Raising a lower bound a few operators at a time: 4 electrons in 4 orbitals of the formamidinium ion with its N1–C–N3–H7 dihedral at 150°

The formamidinium ion (CH₅N₂⁺, SMILES NC=[NH2+], with its heavy atoms numbered from the left), turned about its C–N3 bond so that the dihedral N1–C–N3–H7 is 150° (from 180°). Bond lengths in Å: N1–C, C–N3 1.30. We keep 4 electrons in 4 localized RHF/cc-pVDZ orbitals, and freeze the other 20. Filled in the mean field: 1 = σ(C–N3), 2 = π(N1–C). Empty: 3 = π*(N1–C–N3), 4 = σ*(C–N3).

Let a_p and b_p remove an up and a down electron from orbital p, and E_pq = a_p†a_q + b_p†b_q. Then H = Σ h_pq E_pq + ½ Σ (pq|rs) (E_pq E_rs − δ_qr E_ps) is defined by these rounded integrals, with h_pq = h_qp and (pq|rs) = (qp|rs) = (rs|pq). Any others are set to zero. That can drop small repulsion integrals, apart from their mean field, which we add to h. With that and the rounding, this H is only a model of the active space. Energies are in millihartree.
h11 = −2734, h22 = −1934, h33 = −1725, h44 = −1391, h12 = −2, h14 = −48, h23 = 67, h24 = −3, h34 = 1
(11|11) = 828, (11|22) = 318, (11|33) = 497, (11|44) = 731, (22|22) = 576, (22|33) = 426, (22|44) = 335, (33|33) = 519, (33|44) = 511, (44|44) = 708
(12|12) = 4, (13|13) = 22, (14|14) = 165, (23|23) = 96, (24|24) = 6, (34|34) = 37
(11|14) = −47, (11|23) = −84, (11|24) = 2, (11|34) = 2, (22|14) = 50, (22|23) = 93, (33|14) = 57, (33|23) = −46, (44|14) = −27, (44|23) = −85, (44|24) = 2
(12|13) = −8, (12|24) = 4, (12|34) = −9, (13|24) = −8, (13|34) = 18, (14|23) = −17, (24|34) = −13

E₀ is the lowest energy of this finite-basis H for 4 electrons with total spin 0. ⟨H⟩ is linear in the moments γ_pq = ⟨E_pq⟩ and Γ(pq|rs) = ⟨E_pq E_rs⟩ − δ_qr γ_ps, the spin-free one- and two-electron reduced density matrices (RDMs). As H is real, we can take the state to be real, with γ_pq = γ_qp and Γ(pq|rs) = Γ(rs|pq) = Γ(qp|sr). Minimizing ⟨H⟩ over all values of the moments that meet a chosen set of necessary conditions is a semidefinite program, and gives a lower bound (the variational 2-RDM method, or bootstrap).

Our operators are the excitations E_pq, the triplet excitations M_pq = √6 b_p†a_q, the singlet pairs S_pq = b_q a_p + b_p a_q, the triplet pairs T_pq = √6 a_q a_p, the hole pairs S† and T†, and c_p = √2 a_p and c†. The square roots only clear fractions. Averaging a state over all directions of its spin leaves γ and Γ unchanged, so we always do so, for trial states too. Then γ and Γ determine the averages of our operators' products. Normal ordering gives
⟨E_pq†E_rs⟩ = δ_pr γ_qs + Γ(qp|rs)
⟨M_pq†M_rs⟩ = 3δ_pr γ_qs − Γ(qp|rs) − 2Γ(qs|rp)
⟨S_pq†S_rs⟩ = Γ(pr|qs) + Γ(ps|qr)
⟨T_pq†T_rs⟩ = Γ(pr|qs) − Γ(ps|qr)
For holes, add 2δ_pq w_rs + 2δ_rs w_pq − δ_ps w_rq − δ_rq w_ps to each Γ(pq|rs), where w = δ − γ.

The N-representability conditions that we impose are:
- Sum rules, two for the number of electrons and one for the total spin: Σ γ_pp = 4, Σ_r Γ(pq|rr) = 3γ_pq and Σ_r Γ(pr|rq) = 0.
- Box bounds: 0 ≤ γ_pp ≤ 2, 0 ≤ Γ(pp|qq) ≤ 4, and any other γ is within ±1 and Γ within ±2.
- ⟨A†A⟩ ≥ 0 for each single operator A above.
- The square O†O has ⟨O†O⟩ ≥ 0 for every real combination O of the operators in a chosen basis, so that their moment matrix ⟨A†B⟩ is positive semidefinite. It has a block for each type of operator, and the constant 1 counts as type E. Complete blocks give the P (S, T), Q (S†, T†) and G (E, M) conditions.

This H is small enough to diagonalize, so we do that first. To make a trial state, we take the main kets of the exact lowest state, and optimize and round their amplitudes. This trial state, which we don't normalize, gives an upper bound. In its kets, pq creates the singlet pair a_p†b_q† + a_q†b_p†, and pp creates a_p†b_p†.
ψ = 500|11 22⟩ − 49|11 33⟩ − 31|22 44⟩ − 13|11 23⟩ − 5|22 33⟩ − 4|12 34⟩ + 3|33 44⟩
Its energy is U ≈ −6688.347, and its correlation energy, counted from its first ket, is 20. The orbitals hold 1.99, 1.98, 0.02 and 0.01 electrons. By the gap we mean U minus the lower bound, and by a gain or loss a rise or fall of the lower bound. We also solve with complete blocks beforehand, and use that bound and E₀ to judge our progress and decide when to stop.

We start with the operators that act on a single orbital:
Complete blocks: c, c†
Block E: 1, E11, E22, E33, E44
Block M: M11, M22, M33, M44
Block S: S11, S22, S33, S44
Block S†: S11†, S22†, S33†, S44†
The bound is then −8940.

At each step we look for single operators or small groups that would rule out the current minimizer, and shortlist them, mainly by cheap estimates that use ψ. We try each candidate by solving again, and keep the one that raises the bound most per operator. Those that we show or work through are picked afterwards: the winner, and a sample that favours large gains and violations. Choices are made before rounding, and ties or very near ties are broken arbitrarily. Gains, losses and computed bounds follow from the rounded gaps, so a very small gain or loss shows as zero. Moments, matrix entries, weights and other diagnostics are each rounded from unrounded values, so they can disagree in the last digits, or show as zero when small. Numbers are computed in floating point unless they are called proved. Proved bounds are rounded outwards, and the windows between them come from the printed numbers, as do percentages. By the minimizer we mean the optimal moments, taken near their analytic centre if they aren't unique.

The dual solution is a certificate: it writes ⟨H⟩ as the bound plus nonnegative terms, such as weighted squares. A term's slack is its value in ψ, so the slacks add up to the gap and show where the bound, or ψ, falls short. In a tight certificate, an operator's square can therefore have a large weight only if the operator nearly annihilates ψ. A certificate's split into squares isn't unique, so squares that we quote in different places can come from different splits. In tables, O combines the new operators, and perhaps some already in the basis, so that its square has a negative average at the minimizer.

Step 1. The gap is 2252. We try 40 candidates, and show 9.
Slack in each block or other part of the certificate, leaving out any that rounds to zero: box bounds 2222, single operators 1, S† 3, c 3, c† 23.
The off-diagonal moments that lower the minimizer's energy most, relative to ψ, are Γ(22|23) = −2 (−0.05 in ψ; coefficient 186 in ⟨H⟩, counting every term with this moment), Γ(11|23) = 2 (−0.09 in ψ; coefficient −168 in ⟨H⟩) and Γ(23|44) = 2 (0.00 in ψ; coefficient −170 in ⟨H⟩).
add | O | ⟨O†O⟩ | in ψ | gain
E23 | E23 − E44 | −3.9 | 0.04 | 931
E24 | E24 + E44 | −4.0 | 0.02 | 16
M14 | M11 + M14 | −12 | <0.1 | 812
M14, M23, M32 | M14 − M22 + 0.8 M23 + 0.5 M32 | −42 | 1.8 | 1876
M23 | M22 − M23 | −14 | <0.1 | 966
M23, M41 | M22 − M23 − 0.7 M41 | −28 | 2.9 | 1766
M24 | M22 + M24 | −12 | <0.1 | 8
S14 | S14 − S44 | −8.0 | 0.02 | 754
S23† | S22† + S23† | −9.3 | 0.02 | 1005
We keep S23†, which puts a singlet pair into π(N1–C) and π*(N1–C–N3). Since S23† puts an electron into the nearly full π(N1–C), it nearly annihilates ψ, and its square averages to only 0.0028 there. The new certificate has S23† in the square of S23† + 0.75 S22† + 0.19 S33† − 0.05 S44† + …, with weight 124, and its cross terms with S23† supply all of the coefficient −26 of Γ(24|34) in ⟨H⟩.

Step 2. The gap is 1247. We try 38 candidates, and show 7.
Terms with most slack, taking at most one from each block: 85(2 − Γ(11|14)) has 171; 82(2 + Γ(14|33)) has 164; 77(2 + Γ(13|34)) has 153.
Off the diagonal, the energy is lowered most by Γ(23|44) = 1.88 (0.00 in ψ; coefficient −170 in ⟨H⟩), Γ(14|33) = −2 (0.00 in ψ; coefficient 114 in ⟨H⟩) and Γ(14|22) = −2 (0.00 in ψ; coefficient 100 in ⟨H⟩).
The minimizer has Γ(24|43) = 2 (0.00 in ψ; coefficient −26 in ⟨H⟩), Γ(23|44) = 1.88 (0.00 in ψ; coefficient −170 in ⟨H⟩), γ22 = 1.95, γ44 = 0.01, Γ(22|33) = 0.03, Γ(23|32) = 0.03 and Γ(44|44) = 0.01. For O = M44 + 0.6 M32,
⟨O†O⟩ = [3γ44 − 3Γ(44|44)] + 0.36[3γ22 − 2Γ(22|33) − Γ(23|32)] − 1.2[Γ(23|44) + 2Γ(24|43)] = 0.00 + 2.07 − 7.06 = −4.99, against 2.1 in ψ.
Adding M32 would constrain Γ(24|43) and Γ(11|23), whose box-bound terms have slack 20 + 4 = 24. It gains 36. The new minimizer satisfies this square mainly by moving Γ(23|44) from 1.88 to −2.
Other candidates:
add | O | ⟨O†O⟩ | in ψ | gain
E14 | E14 − E44 | −4.0 | 0.02 | 755
E23 | E23 − E44 | −3.7 | 0.04 | 30
M14 | M11 + M14 | −12 | <0.1 | 811
M41 | M11 + M41 + M44 | −18 | 6.0 | 753
S13, S24, S34 | S13 − S24 + S34 | −24 | <0.1 | 484
S14† | S11† − S14† | −8.0 | 0.02 | 836
We keep S14†, which puts a singlet pair into σ(C–N3) and σ*(C–N3). Since S14† puts an electron into the nearly full σ(C–N3), it nearly annihilates ψ, and its square averages to only 0.0003 there. The new certificate has S14† in the square of S14† − 0.12 S11† − 0.1 S44† + 0.021 S33† + …, with weight 437, and its cross terms with S14† supply all of the coefficient 36 of Γ(13|43) in ⟨H⟩.

Step 3. The gap is 411. We try 33 candidates, and show 12.
Terms with most slack: 34(2 − Γ(14|32)) has 68; 34(2 − Γ(14|23)) has 67; 28(2 + Γ(13|34)) has 56.
(a) The minimizer has Γ(14|33) = −1.91 (0.00 in ψ; coefficient 114 in ⟨H⟩), γ33 = 0.05, γ44 = 0.03, Γ(14|41) = −0.02 and Γ(33|33) = 0.03. For O = E14 + E33,
⟨O†O⟩ = [γ44 + Γ(14|41)] + [γ33 + Γ(33|33)] + 2Γ(14|33) = 0.01 + 0.08 − 3.82 = −3.73, against 0.05 in ψ.
Adding E14 would constrain Γ(14|22), whose box-bound term has slack 28. It gains 69.
(b) The minimizer has Γ(24|43) = 2 (0.00 in ψ; coefficient −26 in ⟨H⟩) and Γ(12|34) = 2 (0.01 in ψ; coefficient −18 in ⟨H⟩). For A = M14, B = M23, C = M44 and D = M32,
⟨A†A⟩ = 3γ44 − 2Γ(11|44) − Γ(14|41) = 0
⟨A†B⟩ = −2Γ(12|34) − Γ(14|32) = −6, ⟨B†B⟩ = 3γ33 − 2Γ(22|33) − Γ(23|32) = 0
⟨A†C⟩ = −3Γ(14|44) = −1.25, ⟨B†C⟩ = −Γ(23|44) − 2Γ(24|43) = −5.88, ⟨C†C⟩ = 3γ44 − 3Γ(44|44) = 0.01
⟨A†D⟩ = −2Γ(13|24) − Γ(14|23) = −6, ⟨B†D⟩ = −3Γ(23|23) = 0.66, ⟨C†D⟩ = −Γ(23|44) − 2Γ(24|43) = −5.88, ⟨D†D⟩ = 3γ22 − 2Γ(22|33) − Γ(23|32) = 5.71
So O = A + B + C + 0.6D has ⟨O†O⟩ = −38, against 2.8 in ψ.
Adding M14, M23 and M32 would constrain Γ(14|32), Γ(14|23), Γ(13|34), Γ(12|34) and 4 more, whose box-bound terms have slack 68 + 67 + 56 + 36 + 84 = 311. They gain 270, and separately they gain 126, 45 and 34.
(c) The minimizer has Γ(13|34) = −2 (0.00 in ψ; coefficient 36 in ⟨H⟩) and Γ(14|33) = −1.91 (0.00 in ψ; coefficient 114 in ⟨H⟩). For A = M14 and B = M33,
⟨A†A⟩ = 3γ44 − 2Γ(11|44) − Γ(14|41) = 0
⟨A†B⟩ = −2Γ(13|34) − Γ(14|33) = 5.91, ⟨B†B⟩ = 3γ33 − 3Γ(33|33) = 0.06
So O = A − B has ⟨O†O⟩ = −12, against less than 0.1 in ψ.
Adding M14 would constrain Γ(13|34) and Γ(14|22), whose box-bound terms have slack 56 + 28 = 84. It gains 126.
Gains from other candidates: E24 → 15; E43 → 7; M14 and M23 → 225; M14, M23 and M41 → 269; M24 → 8; S14 → 44; S23 → 28; S12† → 0; S13†, S24† and S34† → 146.
We keep M14, which moves an electron from σ*(C–N3) to σ(C–N3) and flips its spin. The new certificate has M14 in the square of M33 + 0.84 M22 − 0.4 M14 + 0.24 M44, with weight 111, and its cross terms with M14 supply 88 of the coefficient 114 of Γ(14|33) in ⟨H⟩.

Step 4. The gap is 284.9. We try 33 candidates, and show 8.
Slack by part: box bounds 255, M 1, S† 13, c 2, c† 14.
Terms with most slack: 34(2 − Γ(14|32)) has 68; 34(2 − Γ(14|23)) has 67.
The minimizer has Γ(24|43) = 2 (0.00 in ψ; coefficient −26 in ⟨H⟩) and Γ(13|24) = 2 (0.02 in ψ; coefficient −16 in ⟨H⟩). For A = M14, B = M32 and C = M44,
⟨A†A⟩ = 3γ44 − 2Γ(11|44) − Γ(14|41) = 0.02
⟨A†B⟩ = −2Γ(13|24) − Γ(14|23) = −6, ⟨B†B⟩ = 3γ22 − 2Γ(22|33) − Γ(23|32) = 5.72
⟨A†C⟩ = −3Γ(14|44) = 0.00, ⟨B†C⟩ = −Γ(23|44) − 2Γ(24|43) = −5.90, ⟨C†C⟩ = 3γ44 − 3Γ(44|44) = 0.00
So O = A + B + C has ⟨O†O⟩ = −18, against 5.9 in ψ.
Adding M32 would constrain Γ(14|23), Γ(13|24), Γ(24|43) and Γ(11|23), whose box-bound terms have slack 67 + 32 + 20 + 4 = 123. It gains 84.6.
Other candidates:
add | O | ⟨O†O⟩ | in ψ | gain
E24 | E24 + E44 | −4.0 | 0.02 | 15.9
E34 | E34 + 0.7 E11 − 0.6 E22 | −3.8 | 0.07 | 8.0
M23 | M14 + M23 | −12 | 0.1 | 98.6
M24 | M24 − M44 | −12 | <0.1 | 7.9
S23 | S23 + S33 | −2.1 | 0.06 | 27.7
S13† | S13† + S14† | −5.1 | 0.01 | 0.0
S24† | S22† − S24† | −7.9 | 0.06 | 7.9
We keep M23, which moves an electron from π*(N1–C–N3) to π(N1–C) and flips its spin.

Step 5. The gap is 186.3. We try 35 candidates, and show 7.
Terms with most slack: 34(2 − Γ(14|23)) has 67; 25(2 − Γ(14|32)) has 50; 16(2 − Γ(13|24)) has 32.
(a) The minimizer has Γ(11|34) = −2 (0.00 in ψ; coefficient 4 in ⟨H⟩), Γ(13|41) = −0.53 (0.00 in ψ; coefficient 0 in ⟨H⟩), γ11 = 1.99, γ44 = 0.01, Γ(11|11) = 1.99, Γ(33|44) = 0.01 and Γ(34|43) = −0.01. For O = M11 − M34,
⟨O†O⟩ = [3γ11 − 3Γ(11|11)] + [3γ44 − 2Γ(33|44) − Γ(34|43)] + 2[Γ(11|34) + 2Γ(13|41)] = 0.00 + 0.02 − 6.12 = −6.10, against 0.02 in ψ.
Adding M34 would constrain Γ(11|34), whose box-bound term has slack 8. It gains 0.0. The new minimizer satisfies this square mainly by moving Γ(13|41) from −0.53 to 1.
(b) The minimizer has Γ(24|44) = −2 (0.00 in ψ; coefficient 4 in ⟨H⟩), γ22 = 1.98, γ24 = 0, Γ(22|44) = 0.00, Γ(24|42) = 0.00 and Γ(44|44) = 0.01. For O = M44 − 0.6 M42,
⟨O†O⟩ = [3γ44 − 3Γ(44|44)] + 0.36[3γ22 − 2Γ(22|44) − Γ(24|42)] − 1.2[3γ24 − 3Γ(24|44)] = 0.00 + 2.14 − 7.20 = −5.06, against 2.1 in ψ.
Adding M42 would constrain Γ(22|24), Γ(24|33), Γ(11|24) and Γ(24|44), whose box-bound terms have slack 4 + 4 + 4 + 4 = 16. It gains 8.0.
Gains from other candidates: E24 → 15.9; E32 → 5.6; M24 → 8.0; M32 → 45.3; T13† and T24† → 49.4.
We keep M32, which moves an electron from π(N1–C) to π*(N1–C–N3) and flips its spin. To see why M23 and M32 go together, note that M23|11 33⟩ = −M32|11 22⟩. These kets have amplitudes −49 and 500 in ψ, so they cancel in M23 − 0.098 M32. Its square averages to 0.00038 in ψ, against 0.057 for M23 alone. The new certificate has M32 in the square of M23 − 0.4 M14 + 0.24 M33 − 0.13 M32 + …, with weight 79, and its cross terms with M32 supply all of the coefficient −16 of Γ(13|24) in ⟨H⟩.

Step 6. The gap is 141.0. We try 34 candidates, and show 11.
Slack by part: box bounds 136, M 3, S† 2.
(a) The minimizer has Γ(14|32) = 2 (0.00 in ψ; coefficient −34 in ⟨H⟩), Γ(12|34) = −0.98 (0.01 in ψ; coefficient −18 in ⟨H⟩), Γ(11|33) = 0.02, Γ(13|31) = −0.01, Γ(22|44) = 0.00 and Γ(24|42) = 0. For O = T13 + T24,
⟨O†O⟩ = [Γ(11|33) − Γ(13|31)] + [Γ(22|44) − Γ(24|42)] + 2[Γ(12|34) − Γ(14|32)] = 0.03 + 0.00 − 5.96 = −5.93, against 0.10 in ψ.
Adding T13 and T24 would constrain Γ(14|32), whose box-bound term has slack 50. They gain 49.0.
(b) The minimizer has Γ(14|32) = 2 (0.00 in ψ; coefficient −34 in ⟨H⟩) and Γ(12|34) = −0.98 (0.01 in ψ; coefficient −18 in ⟨H⟩). For A = T13† and B = T24†,
⟨A†A⟩ = 6 − 3γ11 − 3γ33 + Γ(11|33) − Γ(13|31) = 0.00
⟨A†B⟩ = Γ(12|34) − Γ(14|32) = −2.98, ⟨B†B⟩ = 6 − 3γ22 − 3γ44 + Γ(22|44) − Γ(24|42) = 0.04
So O = A + B has ⟨O†O⟩ = −5.9, against 0.10 in ψ.
Adding T13† and T24† would constrain Γ(14|32), whose box-bound term has slack 50. They gain 49.0.
Gains from other candidates: E24 → 15.8; E32 → 5.5; M12 → 4.0; M13 → 3.8; M24 → 8.0; M42 → 7.9; S12† → 0.0; S13† → 0.0; S24† → 7.8.
We keep T13 and T24.

Step 7. The gap is 92.0. We try 37 candidates, and show 9.
Terms with most slack: 26(2 − Γ(14|23)) has 52.
The minimizer has Γ(11|34) = −2 (0.00 in ψ; coefficient 4 in ⟨H⟩), Γ(13|41) = −0.52 (0.00 in ψ; coefficient 0 in ⟨H⟩), γ11 = 1.99, γ44 = 0.01, Γ(11|11) = 1.99, Γ(33|44) = 0 and Γ(34|43) = 0. For O = M11 − M34,
⟨O†O⟩ = [3γ11 − 3Γ(11|11)] + [3γ44 − 2Γ(33|44) − Γ(34|43)] + 2[Γ(11|34) + 2Γ(13|41)] = 0.00 + 0.03 − 6.08 = −6.05, against 0.02 in ψ.
Adding M34 would constrain Γ(11|34) and Γ(24|33), whose box-bound terms have slack 8 + 4 = 12. It gains 3.1. The new minimizer satisfies this square mainly by moving Γ(13|41) from −0.52 to 1.
Other candidates:
add | O | ⟨O†O⟩ | in ψ | gain
E24 | E24 + E44 | −4.0 | 0.02 | 15.9
M24 | M24 − M44 | −12 | <0.1 | 8.0
M42 | M44 − 0.6 M42 | −5.1 | 2.1 | 7.9
S24 | S24 + S44 | −8.0 | 0.02 | 7.8
S13† | S13† + S14† | −5.0 | 0.01 | 0.0
T12 | T13 − 0.4 T12 | −1.2 | 1.1 | 4.2
T12†, T13† | T12† − T13† | −6.0 | 0.02 | 6.0
T12†, T34† | T12† + 0.4 T34† | −1.3 | 0.95 | 38.7
We keep T12† and T34†. The new certificate has T34† in the square of T12† + 0.1 T34†, with weight 83, and its cross terms with T34† supply −17 of the coefficient −34 of Γ(14|23) in ⟨H⟩.

Step 8. The gap is 53.3. We try 39 candidates, and show 9.
Slack by part: box bounds 34, M 7, S 2, S† 3, T 2, T† 5.
Terms with most slack: 4.0(2 + Γ(11|34)) has 8; the square of M14 − 0.51 M33 − 0.42 M22 − 0.15 M44 + … with weight 90 has 7.
add | O | ⟨O†O⟩ | in ψ | gain
E24 | E24 − 0.7 E33 + 0.7 E44 | −5.6 | 0.03 | 15.8
E42 | E33 − E42 − E44 | −6.0 | 2.0 | 15.5
M24 | M24 − M44 | −12 | <0.1 | 8.0
M42 | M44 − 0.6 M42 | −5.1 | 2.1 | 7.9
S24 | S24 + S44 | −8.0 | 0.02 | 8.0
S12† | S12† + S14† | −4.0 | <0.01 | 0.0
S24† | S22† − S24† | −8.0 | 0.06 | 7.9
S34† | S23† − 0.6 S34† | −1.7 | 0.71 | 0.0
T34 | T24 + T34 | −5.9 | 0.02 | 6.0
We keep E24, which moves an electron from σ*(C–N3) to π(N1–C).

Step 9. The gap is 37.5. We try 43 candidates, and show 6.
Terms with most slack: 4.0(2 + Γ(11|34)) has 8; the square of M14 − 0.52 M33 − 0.43 M22 − 0.15 M44 + … with weight 89 has 7; 3.0(2 + Γ(23|44)) has 6.
add | O | ⟨O†O⟩ | in ψ | gain
E23 | E23 + E44 | −3.9 | 0.04 | 6.0
E34 | E34 + 0.8 E11 − 0.6 E22 | −4.1 | 0.20 | 13.9
M34 | M11 − M34 | −6.1 | 0.02 | 0.0
M41 | M14 − M23 + 0.2 M32 − 0.2 M41 | −0.25 | 0.15 | 8.7
S34 | S34 − S44 | −2.1 | 0.02 | 0.0
T34 | T24 + T34 | −5.9 | 0.02 | 6.0
We keep E34, which moves an electron from σ*(C–N3) to π*(N1–C–N3).

If a square averages to −v at the minimizer, forcing it up to zero should raise the bound by about kv²/2, where k is its stiffness. A new operator often gains more than that, since it allows other squares too. One extra solve gives the stiffness of every square: 1/k = gᵀ(∇²Φ)⁻¹g, where g is the gradient of that average with respect to the independent moments, and Φ = −μ Σ log det is the interior-point solver's barrier, summed over the blocks and scalar inequalities, at the central path's point with μ = gap/200. These estimates can be a poor guide, so we leave them out at steps where box bounds account for much of the gap, and out of a step's table, or its set of worked examples, if that has an estimate far above the gap.

Step 10. The gap is 23.63. We try 41 candidates, and show 10.
Slack by part: box bounds 4.0, single operators 0.3, E 0.8, M 7.1, S 1.5, S† 3.0, T 1.2, T† 5.4, c 0.2, c† 0.1.
Terms with most slack: the square of M14 − 0.52 M33 − 0.42 M22 − 0.15 M44 + … with weight 89 has 7; the square of T12† + 0.1 T34† with weight 83 has 5; 2.0(2 + Γ(13|42)) has 4.0.
add | lowest eigenvector of the enlarged matrix | eigenvalue −v | eigenvector's square in ψ | k | kv²/2 | gain
E12 | 0.7 E12 − 0.7 E34 + … | −2.0 | 0.01 | 18 | 36 | 4.08
E13 | 0.7 E24 + 0.7 E13 + … | −2.0 | 0.01 | 13 | 26 | 4.54
E21 | 0.7 E21 − 0.6 E34 + 0.2 E11 − 0.2 E22 + … | −0.026 | 0.013 | 0.27 | <0.01 | 1.80
E43 | 0.7 E43 − 0.7 E24 − 0.2 E33 + 0.2 E44 + … | −0.049 | 0.019 | 370 | 0.44 | 0.81
M24 | 0.6 M24 − 0.5 M11 + 0.5 M33 + 0.1 M14 + … | −0.17 | 0.002 | 0.015 | <0.01 | 0.00
M41 | 0.7 M14 − 0.7 M23 + 0.1 M32 − 0.1 M41 + … | −0.12 | 0.079 | 1300 | 9.4 | 8.73
S24 | 0.8 S24 + 0.6 S33 + 0.1 S22 + 0.1 S44 + … | −0.041 | 0.020 | 0.017 | <0.01 | 0.17
T14, T23 | 0.7 T14 − 0.7 T23 + … | −4.0 | <0.01 | 4.5 | 36 | 4.18
T14†, T23† | 0.7 T23† − 0.7 T14† + … | −4.0 | <0.01 | 4.3 | 34 | 4.18
T23† | T23† − 0.3 T12† + 0.03 T34† | −0.023 | 0.0060 | 0.24 | <0.01 | 0.00
We keep M41, which moves an electron from σ(C–N3) to σ*(C–N3) and flips its spin. Note that M14|22 44⟩ = −M41|11 22⟩. These kets have amplitudes −31 and 500 in ψ, so they cancel in M14 − 0.062 M41. Its square averages to 0.00041 in ψ, against 0.023 for M14 alone. The new certificate has M41 in the square of M14 − 0.53 M33 − 0.47 M22 − 0.09 M41 + …, with weight 253, and its cross terms with M41 supply 129 of the coefficient 165 of Γ(14|14) in ⟨H⟩.

Step 11. The gap is 14.90. We try 40 candidates, and show 8.
Slack by part: box bounds 4.0, single operators 0.5, E 0.9, M 1.5, S 0.1, S† 1.7, T 1.4, T† 4.5, c 0.2, c† 0.1.
Terms with most slack: the square of T12† + 0.09 T34† with weight 99 has 4.5; 2.0(2 + Γ(13|42)) has 4.0; the square of T24 + 0.16 T13 with weight 53 has 1.4.
add | O | ⟨O†O⟩ | in ψ | gain
E12 | E12 − E34 | −4.0 | 0.02 | 4.05
E13 | E13 + E24 | −4.0 | <0.01 | 4.26
M12, M34 | M12 − M34 | −4.0 | 0.05 | 4.25
M13, M24 | M13 + M24 | −3.9 | <0.01 | 3.90
M21, M43 | M21 − M43 | −3.9 | 0.12 | 4.04
S23 | S23 − 0.9 S44 | −0.17 | 0.015 | 0.74
T14, T23 | T14 − T23 | −8.0 | <0.01 | 4.15
T14†, T23† | T14† − T23† | −8.0 | <0.01 | 4.16
We keep E13, which moves an electron from π*(N1–C–N3) to σ(C–N3). The new certificate has E13 in the square of E34 + 0.13 E13 + 0.11 E24 + …, with weight 71, and its cross terms with E13 supply 19 of the coefficient 36 of Γ(13|43) in ⟨H⟩.

Step 12. The gap is 10.64. We try 39 candidates, and show 11.
(a) The minimizer has Γ(24|34) = 0.055 (0.00 in ψ; coefficient −26 in ⟨H⟩), Γ(22|33) = 0.00, Γ(23|32) = 0.00 and Γ(44|44) = 0.01. For O = S23 − 0.9 S44,
⟨O†O⟩ = [Γ(22|33) + Γ(23|32)] + 1.62Γ(44|44) − 3.6Γ(24|34) = 0.000 + 0.016 − 0.198 = −0.182, against 0.015 in ψ.
Adding S23 would give the enlarged matrix the lowest eigenvalue −0.11, whose eigenvector's square has stiffness 130, which suggests a gain of 0.79. It gains 0.79.
(b) The minimizer has γ24 = −0.12 (0.00 in ψ; coefficient −6 in ⟨H⟩) and Γ(12|43) = 0.012 (0.000 in ψ; coefficient −18 in ⟨H⟩). For A = S23†, B = S14† and C = S34†,
⟨A†A⟩ = 2 − γ22 − γ33 + Γ(22|33) + Γ(23|32) = 0.006
⟨A†B⟩ = Γ(12|43) + Γ(13|42) = 0.000, ⟨B†B⟩ = 2 − γ11 − γ44 + Γ(11|44) + Γ(14|41) = 0
⟨A†C⟩ = −γ24 + Γ(23|34) + Γ(24|33) = 0.19, ⟨B†C⟩ = −γ13 + Γ(13|44) + Γ(14|43) = −0.12, ⟨C†C⟩ = 2 − γ33 − γ44 + Γ(33|44) + Γ(34|43) = 1.97
So O = A − 0.8B − 0.1C has ⟨O†O⟩ = −0.032, against 0.022 in ψ.
Adding S34† would give eigenvalue −0.024 and stiffness 1.1, so we expect less than 0.01. It gains 0.00.
(c) The minimizer has Γ(14|23) = 0.40 (0.02 in ψ; coefficient −34 in ⟨H⟩), γ22 = 1.97, γ44 = 0.016 and Γ(14|41) = 0.000. For O = E14 − 0.2 E32,
⟨O†O⟩ = [γ44 + Γ(14|41)] + 0.04[γ22 + Γ(23|32)] − 0.4Γ(14|23) = 0.016 + 0.079 − 0.160 = −0.065, against 0.081 in ψ.
Adding E14 and E32 would give eigenvalue −0.075 and stiffness 0.12, so we expect less than 0.01. They gain 4.81, and separately they gain 0.00 and 0.00.
Gains from other candidates: E43 → 0.92; M12 → 0.00; M24 → 0.00; M24 and M43 → 0.60; M31 → 0.02; M34 → 0.09; T14 → 0.00; T23† → 0.00.
We keep E14 and E32.

Step 13. The gap is 5.83. We try 38 candidates, and show 9.
Slack by part: E 3.0, M 0.6, S† 1.2, T 0.8, c 0.1, c† 0.1.
Off the diagonal, the energy is lowered most by Γ(14|23) = 0.15 (0.02 in ψ; coefficient −34 in ⟨H⟩), Γ(14|14) = −0.149 (−0.123 in ψ; coefficient 165 in ⟨H⟩), Γ(24|34) = 0.06 (0.00 in ψ; coefficient −26 in ⟨H⟩) and Γ(22|23) = −0.059 (−0.051 in ψ; coefficient 186 in ⟨H⟩).
add | eigenvector | −v | in ψ | k | kv²/2 | gain
E12 | 0.7 E12 + 0.7 E14 − 0.2 E44 − 0.09 E33 + … | −0.045 | 0.012 | 0.24 | <0.01 | 0.01
E41 | E14 − 0.08 E32 + 0.08 E41 + … | −0.012 | 0.010 | 24000 | 1.7 | 2.71
M24 | 0.7 M24 − 0.5 M11 + 0.4 M33 − 0.3 M23 + … | −0.15 | 0.001 | 0.077 | <0.01 | 0.04
M43 | 0.6 M43 − 0.6 M22 + 0.4 M44 + 0.2 M33 + … | −0.13 | 0.025 | 3.7 | 0.03 | 0.17
S23 | 0.7 S44 − 0.7 S23 + 0.05 S11 + … | −0.11 | 0.001 | 130 | 0.79 | 0.80
S34 | 0.7 S34 − 0.5 S33 − 0.5 S44 − 0.06 S22 + … | −0.045 | 0.0011 | 0.88 | <0.01 | 0.05
T14 | 0.8 T14 + 0.5 T13 + 0.1 T24 | −0.035 | 0.019 | 0.45 | <0.01 | 0.19
T14, T23, T34 | 0.6 T23 − 0.5 T34 − 0.4 T13 − 0.4 T14 + … | −0.061 | 0.014 | 0.044 | <0.01 | 0.29
T23† | 0.7 T23† + 0.7 T12† + 0.03 T34† | −0.010 | 0.0060 | 760 | 0.04 | 0.08
We keep E41, which moves an electron from σ(C–N3) to σ*(C–N3). Note that E14|22 44⟩ = E41|11 22⟩. These kets have amplitudes −31 and 500 in ψ, so they cancel in E14 + 0.062 E41. Its square averages to 0.00014 in ψ, against 0.0078 for E14 alone. The new certificate has E41 in the square of E14 + 0.07 E41 − 0.05 E22 + 0.08 + …, with weight 511, and its cross terms with E41 supply 67 of the coefficient 165 of Γ(14|14) in ⟨H⟩.

Step 14. The gap is 3.12. We try 34 candidates, and show 13.
(a) The minimizer has Γ(23|42) = −0.040 (0.00 in ψ; coefficient 0 in ⟨H⟩), γ34 = −0.013 (0.000 in ψ; coefficient 2 in ⟨H⟩), γ33 = 0.03, γ44 = 0.010, Γ(23|32) = 0.00 and Γ(24|42) = −0.007. For O = E24 + 0.8 E23,
⟨O†O⟩ = [γ44 + Γ(24|42)] + 0.64[γ33 + Γ(23|32)] + 1.6[γ34 + Γ(23|42)] = 0.003 + 0.019 − 0.085 = −0.063, against 0.014 in ψ.
Adding E23 would give eigenvalue −0.070 and stiffness 0.62, so we expect less than 0.01. It gains 0.95.
(b) The minimizer has Γ(24|34) = 0.06 (0.00 in ψ; coefficient −26 in ⟨H⟩), Γ(23|34) = 0.04 (0.00 in ψ; coefficient 0 in ⟨H⟩) and Γ(34|43) = 0.00. For O = E24 + 0.8 E23 − 0.8 E43,
⟨O†O⟩ = [γ44 + Γ(24|42)] + 0.64[γ33 + Γ(23|32)] + 0.64[γ33 + Γ(34|43)] + 1.6[γ34 + Γ(23|42)] − 1.6Γ(24|34) − 1.28Γ(23|34) = 0.00 + 0.02 + 0.02 − 0.08 − 0.10 − 0.05 = −0.19, against 0.028 in ψ.
Adding E23 and E43 would give eigenvalue −0.11 and stiffness 1.7, so we expect 0.01. They gain 1.72, and separately they gain 0.95 and 0.88.
(c) The minimizer has Γ(22|34) = −0.028 (0.000 in ψ; coefficient 0 in ⟨H⟩), γ22 = 1.974, Γ(22|22) = 1.970 and Γ(33|44) = 0.00. For O = M22 − 0.9 M34,
⟨O†O⟩ = [3γ22 − 3Γ(22|22)] + 0.81[3γ44 − 2Γ(33|44) − Γ(34|43)] + 1.8[Γ(22|34) + 2Γ(23|42)] = 0.012 + 0.024 − 0.194 = −0.158, against 0.023 in ψ.
Adding M34 would give eigenvalue −0.13 and stiffness 0.077, so we expect less than 0.01. It gains 0.08.
Gains from other candidates: E21 → 0.08; E43 → 0.88; M24 → 0.03; M24, M34 and M43 → 0.89; M24 and M43 → 0.83; M43 → 0.14; S23 → 0.86; S12† → 0.00; T23 → 0.02; T14† → 0.00.
We keep E23, which moves an electron from π*(N1–C–N3) to π(N1–C).

Step 15. The gap is 2.168. We try 30 candidates, and show 10.
Slack by part: single operators 0.04, E 0.61, M 0.38, S 0.02, S† 0.96, T 0.10, c† 0.06.
Terms with most slack: the square of S23† − 0.1 S11† − 0.1 S14† − 0.06 S22† + … with weight 210 has 0.8; the square of M33 + 0.94 M22 − 0.87 M14 + 0.61 M44 + … with weight 161 has 0.24; the square of E14 − 0.11 E22 − 0.1 E33 + 0.19 + … with weight 411 has 0.22.
(a) The minimizer has Γ(12|44) = 0.025 (0.000 in ψ; coefficient 0 in ⟨H⟩), Γ(12|34) = 0.014 (0.005 in ψ; coefficient −18 in ⟨H⟩), γ11 = 1.991, γ44 = 0.009, Γ(12|21) = −1.974, Γ(34|43) = −0.007, Γ(34|44) = −0.002 and Γ(44|44) = 0.009. For O = E21 − 0.9 E34 − 0.8 E44,
⟨O†O⟩ = [γ11 + Γ(12|21)] + 0.81[γ44 + Γ(34|43)] + 0.64[γ44 + Γ(44|44)] − 1.8Γ(12|34) − 1.6Γ(12|44) + 1.44Γ(34|44) = 0.017 + 0.002 + 0.012 − 0.025 − 0.040 − 0.003 = −0.037, against 0.028 in ψ.
Adding E21 would give eigenvalue −0.024 and stiffness 0.051, so we expect less than 0.001. It gains 0.255.
(b) The minimizer has γ24 = −0.08 (0.00 in ψ; coefficient −6 in ⟨H⟩) and Γ(33|44) = 0.012 (0.000 in ψ). For A = M34, B = M23 and C = M32,
⟨A†A⟩ = 3γ44 − 2Γ(33|44) − Γ(34|43) = 0.010
⟨A†B⟩ = −3Γ(23|43) = 0.012, ⟨B†B⟩ = 3γ33 − 2Γ(22|33) − Γ(23|32) = 0.06
⟨A†C⟩ = 3γ24 − Γ(23|34) − 2Γ(24|33) = −0.33, ⟨B†C⟩ = −3Γ(23|23) = 0.59, ⟨C†C⟩ = 3γ22 − 2Γ(22|33) − Γ(23|32) = 5.92
So O = A − 0.9B + 0.1C has ⟨O†O⟩ = −0.076, against 0.024 in ψ.
Adding M34 would give eigenvalue −0.058 and stiffness 31, so we expect 0.052. It gains 0.064. The new minimizer satisfies this square mainly by moving Γ(23|43) from −0.0039 to 0.0056.
(c) The minimizer has Γ(24|34) = 0.058 (0.00 in ψ; coefficient −26 in ⟨H⟩), Γ(22|33) = 0.00 and Γ(23|32) = 0.00. For O = S23 − S44,
⟨O†O⟩ = [Γ(22|33) + Γ(23|32)] + 2Γ(44|44) − 4Γ(24|34) = 0.00 + 0.02 − 0.23 = −0.21, against 0.018 in ψ.
Adding S23 would give eigenvalue −0.11 and stiffness 140, so we expect 0.85. It gains 0.819.
Gains from other candidates: E42 → 0.205; E43 → 0.773; M12 → 0.064; M24 → 0.069; S24 → 0.044; S34 → 0.004; T14† → 0.066.
We keep S23, which takes a singlet pair from π(N1–C) and π*(N1–C–N3).

Step 16. The gap is 1.349. We try 28 candidates, and show 12.
Slack by part: single operators 0.09, E 0.50, M 0.31, S 0.02, S† 0.24, T 0.13, c† 0.06.
(a) The minimizer has γ24 = −0.08 (0.00 in ψ; coefficient −6 in ⟨H⟩) and Γ(22|24) = −0.08 (0.00 in ψ; coefficient 0 in ⟨H⟩). For A = M44, B = M11, C = M22 and D = M42,
⟨A†A⟩ = 3γ44 − 3Γ(44|44) = 0.001
⟨A†B⟩ = −Γ(11|44) − 2Γ(14|41) = 0, ⟨B†B⟩ = 3γ11 − 3Γ(11|11) = 0.000
⟨A†C⟩ = −Γ(22|44) − 2Γ(24|42) = −0.001, ⟨B†C⟩ = −Γ(11|22) − 2Γ(12|21) = 0.000, ⟨C†C⟩ = 3γ22 − 3Γ(22|22) = 0.006
⟨A†D⟩ = 3γ24 − 3Γ(24|44) = −0.23, ⟨B†D⟩ = −Γ(11|24) − 2Γ(12|41) = 0.18, ⟨C†D⟩ = −3Γ(22|24) = 0.23, ⟨D†D⟩ = 3γ22 − 2Γ(22|44) − Γ(24|42) = 5.93
So O = A − 0.8B − 0.8C + 0.1D has ⟨O†O⟩ = −0.046, against 0.062 in ψ.
Adding M42 would give eigenvalue −0.029 and stiffness 98, so we expect 0.041. It gains 0.093.
(b) The minimizer has Γ(12|44) = 0.021 (0.000 in ψ; coefficient 0 in ⟨H⟩), Γ(12|34) = 0.013 (0.005 in ψ; coefficient −18 in ⟨H⟩), γ11 = 1.991, γ44 = 0.009, Γ(12|21) = −1.975, Γ(34|43) = −0.006, Γ(34|44) = −0.002 and Γ(44|44) = 0.009. For O = E21 − 0.9 E34 − 0.8 E44,
⟨O†O⟩ = [γ11 + Γ(12|21)] + 0.81[γ44 + Γ(34|43)] + 0.64[γ44 + Γ(44|44)] − 1.8Γ(12|34) − 1.6Γ(12|44) + 1.44Γ(34|44) = 0.016 + 0.002 + 0.012 − 0.023 − 0.034 − 0.003 = −0.030, against 0.028 in ψ.
Adding E21 would give eigenvalue −0.022 and stiffness 0.035, so we expect less than 0.001. It gains 0.269.
Gains from other candidates: E12 → 0.082; E42 → 0.139; E43 → 0.097; M24 → 0.052; M31 → 0.010; M43 → 0.040; S13 → 0.008; S14 → 0.068; S24† → 0.019; T14† → 0.048.
We keep E21, which moves an electron from σ(C–N3) to π(N1–C).

Step 17. The gap is 1.080. We try 26 candidates, and show 10.
Terms with most slack: the square of E34 − 0.54 E21 + 0.34 E13 + 0.29 E24 + … with weight 35 has 0.31; the square of M33 + 0.91 M22 + 0.91 M44 − 0.77 M14 + … with weight 146 has 0.14; the square of S11† + 0.53 S14† + 0.06 S44† + 0.06 S22† + … with weight 244 has 0.13.
(a) The minimizer has Γ(23|34) = 0.058 (0.00 in ψ; coefficient 0 in ⟨H⟩), Γ(22|33) = 0.00, Γ(23|32) = 0.00, Γ(24|33) = −0.001, Γ(33|44) = 0.00 and Γ(34|43) = 0.00. For O = S23 − S34,
⟨O†O⟩ = [Γ(22|33) + Γ(23|32)] + [Γ(33|44) + Γ(34|43)] − 2[Γ(23|34) + Γ(24|33)] = 0.000 + 0.000 − 0.114 = −0.114, against 0.004 in ψ.
Adding S34 would give eigenvalue −0.064 and stiffness 9.3, so we expect 0.019. It gains 0.036.
(b) The minimizer has γ24 = −0.044 (0.00 in ψ; coefficient −6 in ⟨H⟩), Γ(12|41) = −0.015 (0.000 in ψ; coefficient 0 in ⟨H⟩), γ22 = 1.98, γ44 = 0.01, Γ(12|21) = −1.97 and Γ(14|41) = 0. For O = E12 + E14,
⟨O†O⟩ = [γ22 + Γ(12|21)] + [γ44 + Γ(14|41)] + 2[γ24 + Γ(12|41)] = 0.010 + 0.010 − 0.118 = −0.098, against 0.016 in ψ.
Adding E12 would give eigenvalue −0.073 and stiffness 3.6, so we expect 0.010. It gains 0.074.
(c) The minimizer has Γ(12|44) = 0.016 (0.000 in ψ; coefficient 0 in ⟨H⟩), Γ(11|44) = 0, Γ(14|41) = 0, Γ(14|42) = 0.000, Γ(22|44) = 0.014 and Γ(24|42) = −0.006. For O = T14 − 0.6 T24,
⟨O†O⟩ = [Γ(11|44) − Γ(14|41)] + 0.36[Γ(22|44) − Γ(24|42)] − 1.2[Γ(12|44) − Γ(14|42)] = 0.0000 + 0.0072 − 0.0192 = −0.0120, against 0.0087 in ψ.
Adding T14 would give eigenvalue −0.012 and stiffness 690, so we expect 0.050. It gains 0.033.
Gains from other candidates: E43 → 0.048; M12 → 0.041; M21 → 0.034; M24 → 0.036; M34 → 0.035; S12† → 0.031; T14† → 0.010.
We keep E12, which moves an electron from π(N1–C) to σ(C–N3).

With 20 operators added, the bound is −6689.353 and the gap is 1.006. We stop here, because little is left to gain in this way.

To judge what completing one block would gain, we can add up kv²/2 over the negative eigenvectors that it would have at the last minimizer:
block | lowest eigenvalue | Σ kv²/2 | gain
E | −0.0068 | 0.022 | 0.150
M | −0.049 | 0.060 | 0.061
S | −0.021 | 0.020 | 0.089
S† | −0.031 | 0.053 | 0.071
T | −0.0060 | 0.017 | 0.076
T† | −0.0060 | 0.017 | 0.076
Completing every block, which gives all of P, Q and G, would leave a gap of 0.735. Adding the T1 and T2 conditions as well, ⟨O†O + OO†⟩ ≥ 0 for every cubic O, would leave 0.058.

To see which of the first 16 choices still matter, we take each out of the final basis in turn:
operators | gain when added | loss if removed now
S23† | 1005 | 0.137
S14† | 836 | 0.145
M14 | 126 | 0.298
M23 | 98.6 | 0.115
M32 | 45.3 | 2.20
T13, T24 | 49.0 | 0.000
T12†, T34† | 38.7 | 0.000
E24 | 15.8 | 16.12
E34 | 13.9 | 8.48
M41 | 8.73 | 1.341
E13 | 4.26 | 0.477
E14, E32 | 4.81 | 6.02
E41 | 2.71 | 2.40
E23 | 0.95 | 1.152
S23 | 0.819 | 0.825
E21 | 0.269 | 0.261

Call an orbital full if it holds over 1.5 electrons in ψ, empty if under 0.5, and otherwise half-full. This is what the bound loses when a whole class of operators is taken out of the basis, leaving aside the constant and any linear operators:
block | takes electrons from | puts them into | operators | loss
E | full | full | 4 | 16.36
E | empty | full | 4 | 25.13
E | full | empty | 2 | 8.19
E | empty | empty | 3 | 16.69
M | full | full | 2 | 0.006
M | empty | full | 2 | 7.21
M | full | empty | 2 | 7.04
M | empty | empty | 2 | 0.062
S | full, full | – | 2 | 0.508
S | empty, full | – | 1 | 0.825
S | empty, empty | – | 2 | 68.2
S† | – | full, full | 2 | 0.351
S† | – | empty, full | 2 | 0.146
S† | – | empty, empty | 2 | 0.366
T | empty, full | – | 2 | 0.000
T† | – | full, full | 1 | 0.000
T† | – | empty, empty | 1 | 0.000

Every eigenstate is also stationary, with ⟨[H, E_pq]⟩ = 0, which is linear in the same moments.
This is what the most violated of these conditions would have gained at step 5, where the gap was 186.3 and our choice gained 45.3:
condition | value at the minimizer | gain
⟨[H, E12]⟩ = 0 | 342 | 0.0
⟨[H, E13]⟩ = 0 | 225 | 0.0
⟨[H, E14]⟩ = 0 | 122 | 1.2
⟨[H, E24]⟩ = 0 | 1925 | 0.0
⟨[H, E34]⟩ = 0 | 1016 | 0.0
Imposing them for all p and q gains 1.5 at that step, 0.051 with the final basis, and 0.000 with complete blocks.

A cheaper search takes the candidate with the highest score per operator at each step, without trying the others. Let −v be the lowest eigenvalue that the candidate's block would have at the minimizer, and s the average in ψ of that eigenvector's square. To offset the factors √6, we divide the violations in blocks M, T and T† by 3 before comparing them. From the same start, each score picks up to 13 operators, and stops sooner if it finds no candidate that fits. These are its picks, and the gap after each:
By the violation v: S14† → 1476; S23† → 411; S24† → 403; S13† → 332; S34† → 264.8; S12† → 151.2; E34 → 143.3; E24 → 119.3; E21 → 61.0; E12 → 57.0; E31 → 23.36; S14 → 12.70; S23 → 7.32.
By the relative violation v/(v + s): E24 → 2236; E13 → 2204; S34 → 2204; E14 → 1449; S24 → 1296; E12 → 1175; S14 → 1103; M23 → 390; S13 → 253.8; E34 → 217.4; E21 → 153.6; S23 → 101.5; S23† → 101.2.
By their product v²/(v + s): S23† → 1247; S14† → 411; S24† → 403; S13† → 332; S34† → 264.8; S12† → 151.2; E34 → 143.3; E24 → 119.3; E21 → 61.0; E13 → 56.3; E31 → 22.65; S14 → 12.76; S23 → 7.34.
The search above left 10.64 after 13 operators.

The sum-of-squares certificate for the conditions that we chose, rounded to rational numbers and verified in exact arithmetic, proves E₀ ≥ −6689.353. These are some of its main squares:
weight | operator | slack
474 | E14 + 0.19 E33 + 0.19 E22 − 0.39 + … | 0.08
241 | S11† + 0.37 S14† + 0.06 S44† + … | 0.10
201 | E22 + 0.96 E33 + 0.56 E23 − 1.94 + … | 0.09
177 | M33 + 0.74 M22 + 0.71 M44 − 0.43 M14 + … | 0.09
103 | M23 − 0.13 M22 − 0.1 M32 − 0.09 M44 + … | 0.04
68 | M14 − 0.21 M44 − 0.21 M22 − 0.06 M41 + … | 0.04
The sum E22 + E33 counts the electrons in π(N1–C) and π*(N1–C–N3) together, and that number fluctuates much less than its parts: its variance is 0.00039 in ψ, against 0.040 for E33 alone.

With the trial state, we have proved −6689.353 ≤ E₀ ≤ −6688.346, a window of 1.007, or 5.0% of ψ's correlation energy. Our earlier diagonalization gave E₀ ≈ −6688.404, so the lower bound is off by 0.949 and the upper by 0.058.